Order of two Bloch levels at Γ in an orthorhombic lattice with space group Pnma

A particle in the infinite continuum has H = −∇² + V, with

V = 0.3 C₁ + 0.5 C₂ + 0.4 C₃
C₁ = cos x cos z
C₂ = sin x sin y cos z
C₃ = sin x sin 2z

The coordinates are the phases bᵢ·r of the cell's reciprocal basis, so ∇² = ∂x² + 0.75∂y² + 1.25∂z², with energies in units of ħ²b₁²/2m. Reciprocal vectors G = (h, j, l) have integer entries, and |G|² = h² + 0.75j² + 1.25l².

At Bloch vector k = (0, 0, 0), sector A is even under (x, y, z) → (x + π, y, −z + π), and odd under (−x + π, y + π, z + π) and (x, −y + π, z). Sector B is even under (x, −y + π, z) and (x + π, y, −z + π), and odd under (−x + π, y + π, z + π). Bound their lowest levels, E_A and E_B, and Δ = E_B − E_A.

Bounds are rounded outwards (lower ones down, upper ones up). Percentages and bounds on Δ come from the printed numbers.

Term by term V ≥ −(0.3×1 + 0.5×1 + 0.4×1) = −1.2, and subdividing the cell proves V ≥ v = −0.825.

Sector A has symmetrized waves of kinetic energy 0.75, 3, 4.25, …, of which eleven are needed.

function | kinetic energy t | mean square
f₁ = cos y | 0.75 | 1/2
f₂ = cos x cos y cos z | 3 | 1/8
f₃ = cos 2x cos y | 4.75 | 1/4
f₄ = sin x sin 2y cos z | 5.25 | 1/8
f₅ = cos y cos 2z | 5.75 | 1/4
f₆ = sin 2x cos y sin z | 6 | 1/8
f₇ = sin x cos y sin 2z | 6.75 | 1/8
f₈ = sin 2x sin 2y | 7 | 1/4
f₉ = cos 2x cos y cos 2z | 9.75 | 1/8
f₁₀ = sin 2x sin 2y cos 2z | 12 | 1/8
f₁₁ = sin 2x cos y sin 3z | 16 | 1/8

C₁f₁ = f₂
C₂f₁ = (1/2) f₄
C₃f₁ = f₇
Vf₁ = 0.3 f₂ + 0.25 f₄ + 0.4 f₇
C₁f₂ = (1/4) f₁ + (1/4) f₃ + (1/4) f₅ + (1/4) f₉
C₂f₂ = (1/8) f₈ + (1/8) f₁₀
C₃f₂ = (1/4) f₆ + (1/4) f₁₁
Vf₂ = 0.075 f₁ + 0.075 f₃ + 0.075 f₅ + 0.1 f₆ + 0.0625 f₈ + 0.075 f₉ + 0.0625 f₁₀ + 0.1 f₁₁

So f₁ has energy θ = 0.75, and squared couplings (after normalization) w₂ = 0.3²/4 = 0.0225, w₄ = 0.25²/4 = 0.015625 and w₇ = 0.4²/4 = 0.04. Orthogonal to f₁ and f₂, H ≥ t + v ≥ 4.25 − 0.825 = 3.425. So E = 0.7281 is a lower bound if the Schur complement of H − E on f₁ and f₂ is nonnegative. Each other function lowers that by at most the product of its couplings over t + v − E, which leaves 1/2 × [[a, b], [b, c]], with
a = 0.0219 − 0.015625/3.6969 − 0.04/5.1969 ≥ 0.00997
c = 0.567975 − 0.0028125/3.1969 − 0.0028125/4.1969 − 0.0025/4.4469 − (1/512)/5.4469 − (9/6400)/8.1969 − (1/1024)/10.4469 − 0.0025/14.4469 ≥ 0.56506
b = 0.075
As a > 0 and ac ≥ b², E_A ≥ 0.7281. From above, f₁ + u f₂ has energy (0.75 + 0.15 u + 0.75 u²)/(1 + 0.25 u²), and u = −0.13 gives E_A ≤ 0.7401.

Sector B starts at t = 0.75, 1.25, 2.25, …, of which 14 are needed.

function | t | mean square
g₁ = sin y | 0.75 | 1/2
g₂ = sin z | 1.25 | 1/2
g₃ = sin x cos z | 2.25 | 1/4
g₄ = cos x sin y cos z | 3 | 1/8
g₅ = sin 2x | 4 | 1/2
g₆ = cos 2x sin y | 4.75 | 1/4
g₇ = cos 2x sin z | 5.25 | 1/4
g₈ = sin x cos 2y cos z | 5.25 | 1/8
g₉ = sin y cos 2z | 5.75 | 1/4
g₁₀ = sin x sin y sin 2z | 6.75 | 1/8
g₁₁ = sin 2x cos 2z | 9 | 1/4
g₁₂ = cos 2x sin y cos 2z | 9.75 | 1/8
g₁₃ = sin 3z | 11.25 | 1/2
g₁₄ = cos 2x sin 3z | 15.25 | 1/4

C₁g₁ = g₄
C₂g₁ = (1/2) g₃ − (1/2) g₈
C₃g₁ = g₁₀
Vg₁ = 0.25 g₃ + 0.3 g₄ − 0.25 g₈ + 0.4 g₁₀
C₁g₃ = (1/4) g₅ + (1/4) g₁₁
C₂g₃ = (1/4) g₁ − (1/4) g₆ + (1/4) g₉ − (1/4) g₁₂
C₃g₃ = (1/4) g₂ − (1/4) g₇ + (1/4) g₁₃ − (1/4) g₁₄
Vg₃ = 0.125 g₁ + 0.1 g₂ + 0.075 g₅ − 0.125 g₆ − 0.1 g₇ + 0.125 g₉ + 0.075 g₁₁ − 0.125 g₁₂ + 0.1 g₁₃ − 0.1 g₁₄

Here θ = 0.75, and w₃ = 0.25²/2 = 0.03125, w₄ = 0.3²/4 = 0.0225, w₈ = 0.25²/4 = 0.015625 and w₁₀ = 0.4²/4 = 0.04. Keeping g₁ and g₃, with E = 0.413 below 1.25 − 0.825:
a = 0.337 − 0.0225/1.762 − 0.015625/4.012 − 0.04/5.512 ≥ 0.313
c = 0.9185 − 0.01/0.012 − 0.005625/2.762 − 0.0078125/3.512 − 0.005/4.012 − 0.0078125/4.512 − 0.0028125/7.762 − (1/256)/8.512 − 0.01/10.012 − 0.005/14.012 ≥ 0.0757
b = 0.125
As a > 0 and ac ≥ b², E_B ≥ 0.413. From above, g₁ + u g₃ has energy (0.75 + 0.25 u + 1.125 u²)/(1 + 0.5 u²), and u = −0.16 gives E_B ≤ 0.730.

So far −0.3271 ≤ Δ ≤ 0.0019, which leaves the order open. Now let P project on a sector's n functions of least kinetic energy, listed above or not. Ritz's upper bound ignores the rest. Schur's lower bound keeps the couplings to them, but lowers V to −0.825 among them. Aronszajn's lowers W = V + 0.825 ≥ 0 to WP(PWP)⁻¹PW, and also bounds the second level, which Temple's inequality needs.

sector | n | Ritz (upper) | Schur | Aronszajn | Temple | (upper − best lower)/splitting | time
A | 1 | 0.750 | 0.722 | 0.723 | 0.696 | 126% | 4 ms
A | 3 | 0.741 | 0.728 | 0.728 | 0.715 | 61% | 4 ms
A | 7 | 0.7366 | 0.7288 | 0.7290 | 0.7188 | 36% | 4 ms
A | 16 | 0.729921 | 0.729903 | 0.729904 | 0.729817 | 0.080% | 5 ms
A | 36 | 0.7299079 | 0.7299047 | 0.7299048 | 0.7298827 | 0.015% | 8 ms
A | 80 | 0.72990493 | 0.72990492 | 0.72990492 | 0.72990490 | 4.7×10⁻⁵% | 17 ms
B | 1 | 0.75 | 0.42 | 0.42 | no bound | 1545% | 4 ms
B | 3 | 0.729 | 0.701 | 0.702 | 0.567 | 126% | 4 ms
B | 7 | 0.720 | 0.706 | 0.707 | 0.604 | 61% | 4 ms
B | 16 | 0.70866 | 0.70853 | 0.70853 | 0.70632 | 0.61% | 5 ms
B | 36 | 0.708566 | 0.708540 | 0.708540 | 0.707855 | 0.12% | 8 ms
B | 80 | 0.70854191 | 0.70854189 | 0.70854189 | 0.70854117 | 9.4×10⁻⁵% | 18 ms

Hence −0.02136304 ≤ Δ ≤ −0.02136301, and B is lower. Among all the levels at this k (uncertified), E_A is band 3 and E_B is band 2.

First-order perturbation theory gives Δ = 0, missing the splitting. Second order gives 0.75 − 0.0225/2.25 − 0.015625/4.5 − 0.04/6 ≈ 0.729861 for A, which is provably too low, by about 0.21% of |Δ|. For B it gives 0.75 − 0.03125/1.5 − 0.0225/2.25 − 0.015625/4.5 − 0.04/6 ≈ 0.709028, which is provably too high, by about 2.3% of |Δ|.

Against E_A ≈ 0.72990, at n = 7 the Ritz value, 0.73657, is 0.00667 too high and the Schur bound, 0.72885, is 0.00105 too low. The omitted part of the state has mean kinetic energy 6.8 and mean potential −0.01 (uncertified), where the bound assumes −0.825. Giving every omitted function the least of their kinetic energies, 6.75, makes the Schur bound 0.72884, which changes its error by under 5%. Using the floor −1.2 instead makes the Schur bound 0.72826, which multiplies its error by 1.6.